The saturation field of the spin-½ Heisenberg two-leg ladder with ring exchange

Each cell n ∈ ℤ has spins aₙ and bₙ of length ½ (ħ = 1), and

H = H₀ − h Sᶻ_total, with H₀ = Σₙ [aₙ·aₙ₊₁ + bₙ·bₙ₊₁ + 0.5 aₙ·bₙ − 0.2 R(aₙ, bₙ, bₙ₊₁, aₙ₊₁)],

where R is the cyclic permutation of four spins plus its inverse. Bracket h_sat, the least h at which the polarized state is a ground state.

Bounds and percentage ranges are rounded outwards (lower ends down, upper ends up). Excesses come from the printed numbers.

The polarized state has ⟨H₀⟩ = 2 × 1/4 + 0.5 × 1/4 − 0.2 × 2 = 0.225 per cell. A magnon (one spin lowered by a step) of momentum k costs an eigenvalue of h + T, where the Hermitian matrix T has

T_aa = −0.45 + 0.6 cos k, T_bb = −0.45 + 0.6 cos k, T_ab = −0.15.

With u = cos k, det(h + T) = (h + 0.6u − 0.6)(h + 0.6u − 0.3). This is h(h + 0.3) at k = 0 and (h − 1.2)(h − 0.9) at k = π. Over all k, the largest root in h occurs at k = π. Below it a magnon lowers the energy, so h_sat ≥ h₁ = 1.2, where det(h + T) = 0.36(u + 1)(u + 1.5).

N magnons that change H₀ by E prove h_sat ≥ −E/N. On Bloch sums of the magnon pairs a₁b₁, a₁b₂, b₁a₂ and b₁a₃ with momentum 0, H₀ changes by [[−1.2, 1, 1, 0], [1, −1.3, −0.4, 0], [1, −0.4, −1.3, 0.6], [0, 0, 0.6, −0.9]], with lowest level at most −2.9409, so h_sat ≥ 1.4704, above h₁. Each row below limits the span from the first magnon to the last, in sites ordered a₁, b₁, a₂, …, which cramps the larger N.

N | greatest span | states | momentum | mean span | h_sat ≥ | above h₁?
2 | 48 | 96 | 0 | 1.8 | 1.5318 | yes
3 | 24 | 552 | π | 12.2 | 1.4121 | yes
4 | 16 | 1120 | 0 | 9.9 | 1.5091 | yes
5 | 12 | 990 | π | 9.3 | 1.3914 | yes
6 | 12 | 1584 | 0 | 10.3 | 1.3615 | yes

The two magnons favour a₁b₁ (37%), a₁b₂ (27%) and b₁a₂ (27%), with the rest spread over other configurations.

From above, H is the sum of the translates of

K = a₁·a₂ + b₁·b₂ + (1/4) (a₁·b₁ + a₂·b₂) − (1/5) R(a₁, b₁, b₂, a₂) − h[(1/2) (aᶻ₁ + aᶻ₂ + bᶻ₁ + bᶻ₂)],

whose polarized state lies below all its states with 1, 2, 3 and 4 magnons beyond h ≈ 1.200, 2.0635, 0.400 and 0.000, so h_sat ≤ 2.064. Longer runs of sites, and added terms that cancel between translates, give these upper bounds:

best cluster tried of each length | equal shares | best terms added | excess over 1.5318 | time
a₁…b₂ | 2.064 | 2.064 | 35% | 0.06 s
a₁…a₃ | 2.139 | 1.812 | 18% | 0.07 s
a₁…b₃ | 1.950 | 1.668 | 8.9% | 0.06 s
a₁…a₄ | 1.932 | 1.591 | 3.9% | 0.1 s
a₁…b₄ | 1.861 | 1.574 | 2.8% | 0.2 s
a₁…a₅ | 1.831 | 1.546 | 0.93% | 2 s

So 1.5318 ≤ h_sat ≤ 1.546, which exceeds h₁ by 27.6 to 28.9%. The lower bound comes from the row with N = 2 and greatest span 48, and the upper from the row a₁…a₅, by separate certificates that are not printed.

With coupling g on R(aₙ, bₙ, bₙ₊₁, aₙ₊₁), and 2, 3 and 4 magnons kept within spans of only 32, 16 and 10 sites, which can understate or hide their binding:

g | h₁ | reached at | from 2 to 4 magnons | best upper bound on a₁…b₄
−0.1 | 1.7 | k = π | 1.8182 (N = 2) | 1.8826
−0.3 | 0.8 | k = π | 1.3015 (N = 2) | 1.3547
−0.4 | 0.4 | k = π | 1.0924 (N = 2) | 1.2805